Random isotopes in a harmonic triangular lattice: the zero-point energy

Atoms of mass 1 (A) and 1/2 (B) on an infinite triangular lattice whose B atoms form a kagome net, with A atoms in its hexagons move in two dimensions. A spring along the unit vector d costs ½K(d·(x_i − x_j))², with K = 1 to first neighbours (3 springs per atom). Independently, with probability 1/2, each B atom has its mass multiplied by 4.
Bound the quantum ground-state energy per atom, e, with ħ = 1.

Bounds and ranges, including those in percent, are rounded outwards (lower ends down, upper ends up). Gaps and other percentages come from the printed bounds.

Let ξ = 1 or 1/4 be the factor on a B atom's inverse mass, so that ξ_k = ⟨ξᵏ⟩ = 5/8, 17/32, 65/128, 257/512. With D the force-constant matrix in mass-weighted coordinates, e = ½ tr √D per atom. This is 2.15098 to 2.15133 if every ξ = 1, and 1.28080 to 1.28100 if every ξ = 1/4. It is jointly concave in the ξ's and, as a trace norm, jointly convex in their square roots. By Jensen's inequality, the uniform crystal with ξ = 5/8 gives e ≤ 1.7854, and that with ξ = 9/16 = ⟨√ξ⟩² gives e ≥ 1.7144. With Φ the force constants, D has the spectrum of D′ = √Φ M⁻¹ √Φ, which is linear in the ξ's. Raising one ξ lowers D′^(−1/2), and with it the slope of e in any other, so e is also concave in the probability. Two pure domains thus give e ≥ 1/2 × 2.15098 + 1/2 × 1.28080 ≥ 1.7158.

At most μ₀ = 2 modes per atom can have ω > 0. The moments μ_k = tr Dᵏ per atom are sums over closed walks on the atoms. Staying has the matrix weight Σ K ddᵀ/m, and stepping along a spring −K ddᵀ/m. Using one B atom j times brings a factor ξ_j:
μ₁ = 3/2 + 9ξ₁ = 57/8
μ₂ = 9/2 + 6ξ₁ + 54ξ₂ + 12ξ₁² = 333/8
μ₃ = 27/2 + 27ξ₁ + 54ξ₂ + (9/2)ξ₁² + 324ξ₃ + 216ξ₁ξ₂ + 3ξ₁³ = 152475/512
μ₄ = 81/2 + 108ξ₁ + 240ξ₂ + 42ξ₁² + 432ξ₃ + 120ξ₁ξ₂ + 12ξ₁³ + 1944ξ₄ + 1728ξ₁ξ₃ + 912ξ₂² + 216ξ₁²ξ₂ = 599169/256

Now 2e sums ω over the modes, and μ_k sums ω²ᵏ. By Hölder's inequality, e ≤ ½√(μ₀μ₁) ≤ 1.8875 and e ≥ ½√(μ₁³/μ₂) ≥ 1.4739. Polynomials that are nonnegative for ω ≥ 0 and have no odd power beyond ω, summed over the modes, do better:
(ω − 1.5)²(ω − 3)²(ω² + 9ω + 24.75) = ω⁶ − 27ω⁴ + 379.6875ω² − 820.125ω + 501.1875 ≥ 0, so 1640.25e ≤ 501.1875μ₀ + 379.6875μ₁ − 27μ₂ + μ₃, or e ≤ 1.7568.
ω(ω − 1.5)²(ω − 3)²(44ω³ + 396ω² + 1251ω + 1458) = 44ω⁸ − 1026ω⁶ + 8322.75ω⁴ − 33716.25ω² + 29524.5ω ≥ 0, so 59049e ≥ 33716.25μ₁ − 8322.75μ₂ + 1026μ₃ − 44μ₄, or e ≥ 1.6318.

Such polynomials with n double roots need the moments up to μ_2n, and the best roots are Gauss nodes. The moments are exact, from an expansion in the fluctuations of ξ with the listed number of terms.
n | μ_2n/μ_(2n−1) | terms | e ≥ | e ≤ | gap/upper bound | seconds from n − 1 to n
2 | 7.86 | 1866 | 1.643 | 1.749 | 6.1% | 0.005
3 | 8.58 | 10824 | 1.685 | 1.731 | 2.7% | 0.02
4 | 8.99 | 57666 | 1.7029 | 1.7248 | 1.3% | 0.1
5 | 9.29 | 292518 | 1.7096 | 1.7226 | 0.75% | 0.6
6 | 9.52 | 1438458 | 1.7131 | 1.7212 | 0.47% | 4
The moments haven't caught up with the lower bound from uniform crystals, and 1.7158 ≤ e ≤ 1.7212.

The random mixture lies at most 0.31% above two pure domains. At other probabilities, with n = 5 or the domains for the lower bound:
probability | μ₁ | μ₂ | e ≥ | e ≤ | excess over domains
0.1 | 9.825 | 69.255 | 2.0639 (domains) | 2.0678 | at most 0.19%
0.25 | 8.8125 | 58.640625 | 1.9334 (domains) | 1.9389 | at most 0.29%
0.75 | 5.4375 | 25.453125 | 1.4983 (domains) | 1.5041 | at most 0.39%
0.9 | 4.425 | 16.155 | 1.3678 (domains) | 1.3720 | at most 0.31%